Lowest level of a polyomino of 15 squares with free and hard walls

· · · · A B ·
C D E F G H I
J K L M N O ·

In the union of these 15 unit squares, a particle has the energy ∫|∇ψ|² + ∮αψ², so that ∂ψ/∂n + αψ = 0 on the boundary. Here α = ∞ (hard, ψ = 0) along the left of CJ, the left of A and the top of I; and α = 0 (free, or Neumann) on every other wall. Bound the lowest eigenvalue λ, in the continuum. How does λ respond to a change of one wall?

Bounds are rounded outwards (lower ones down, upper ones up). Gaps come from the printed bounds.

Along a straight run of squares, the energy per unit probability is at least the lowest level of an interval with the same length and end coefficients.

direction | runs | length | α at the ends | level ≥
along x | AB | 2 | 0, ∞ | 0.616
along x | CDEFGHI | 7 | 0, ∞ | 0.050
along x | JKLMNO | 6 | 0, ∞ | 0.068
along y | AGN, BHO | 3 | 0, 0 | 0
along y | CJ, DK, EL, FM | 2 | 0, 0 | 0
along y | I | 1 | 0, ∞ | 2.467

No square's two runs are cheaper than C's, so slicing gives λ ≥ 0.05.

From above, try a piecewise bilinear ψ with these corner values:

 ·  ·  ·  ·  0  2  4  ·
 0 11 18 17  0  5  0  0
 0 11 18 18 15 10  7  2
 0 11 18 20 17 14 12  ·

Summed over A to O, ∫|∇ψ|² = (96 + 64 + 726 + 294 + 4 + 1180 + 700 + 316 + 184 + 726 + 294 + 16 + 78 + 154 + 160)/6 = 832 and ∫ψ² = (156 + 292 + 1452 + 7716 + 11344 + 6166 + 2350 + 1246 + 268 + 1452 + 7716 + 12328 + 11064 + 7132 + 4240)/36 = 12487/6. So λ ≤ 4992/12487 ≤ 0.3998.

Hersch's method gives each shared edge its own number p, and adds p∫ψ² over that edge to the energy on one side and −p∫ψ² on the other, which changes nothing in total. Each square then separates into intervals with these Robin coefficients at their ends (α at walls), and λ is at least the lowest square's level. The table gives each interval's two coefficients and its ground state, with rounded constants and coordinates measured within the square, and adds up the exact levels, each rounded down.

square | x ends: ground state | y ends: ground state | level ≥
A | (∞, −0.23): sin(1.41x) | (−1.14, 0): cosh(1.32(1−y)) | 1.985 − 1.734 = 0.251
B | (0.23, 0): cos(0.462(1−x)) | (0.03, 0): cos(0.172(1−y)) | 0.213 + 0.029 = 0.242
C | (∞, −0.92): sin(0.486x) | (0, 0): 1 | 0.236
D | (0.92, −0.33): sin(0.489x + 0.49) | (0, 0): 1 | 0.238
E | (0.33, −0.03): cos(0.513x − 0.57) | (−0.02, 0): cosh(0.142(1−y)) | 0.263 − 0.021 = 0.242
F | (0.03, 0.35): cos(0.588x − 0.051) | (−0.1, 0): cosh(0.322(1−y)) | 0.345 − 0.104 = 0.241
G | (−0.35, 0.04): cosh(0.600(1−x) + 0.067) | (−0.16, 1.14): cos(0.771y + 0.20) | −0.361 + 0.595 = 0.234
H | (−0.04, 1.35): cos(0.926x + 0.043) | (−0.5, −0.03): cosh(0.788(1−y) − 0.038) | 0.857 − 0.621 = 0.236
I | (−1.35, 0): cosh(1.49(1−x)) | (0, ∞): cos(πy/2) | −2.231 + 2.467 = 0.236
J | (∞, −0.92): sin(0.486x) | (0, 0): 1 | 0.236
K | (0.92, −0.33): sin(0.489x + 0.49) | (0, 0): 1 | 0.238
L | (0.33, −0.07): cos(0.467x − 0.62) | (0, 0.02): cos(0.141y) | 0.217 + 0.019 = 0.236
M | (0.07, 0.07): cos(0.372x − 0.19) | (0, 0.1): cos(0.311y) | 0.138 + 0.096 = 0.234
N | (−0.07, 0.18): cos(0.306x + 0.22) | (0, 0.16): cos(0.390y) | 0.093 + 0.151 = 0.244
O | (−0.18, 0): cosh(0.437(1−x)) | (0, 0.5): cos(0.653y) | −0.192 + 0.426 = 0.234

Hence λ ≥ 0.234, set by G, M and O. Subdividing tightens this. Each row below uses the optimal p on its grid for the lower bound, and Rayleigh–Ritz with piecewise biquadratic functions for the upper one. Graded parts grow as 1:3:5:… from both ends.

parts per side | numbers p | functions | lower | upper | gap/upper | time
1 | 20 | 70 | 0.239 | 0.341 | 30% | 10 ms
2 equal | 100 | 262 | 0.261 | 0.328 | 20% | 20 ms
4 graded | 440 | 1006 | 0.284 | 0.315 | 9.8% | 60 ms
8 graded | 1840 | 3934 | 0.296 | 0.310 | 4.5% | 0.3 s
16 graded | 7520 | 15550 | 0.3017 | 0.3071 | 1.8% | 1.0 s

With a single wall changed, the same two methods give these enclosures of λ, for seven of the ten walls.

wall | α | lower | upper
left of CJ | ∞ → 0 | 0.0852 | 0.0874
top of I | ∞ → 0 | 0.1917 | 0.1966
left of A | ∞ → 0 | 0.1714 | 0.1757
top of AB | 0 → ∞ | 0.3181 | 0.3243
right of B | 0 → ∞ | 0.3169 | 0.3226
bottom of JKLMNO | 0 → ∞ | 0.994 | 1.013
right of I | 0 → ∞ | 0.3041 | 0.3117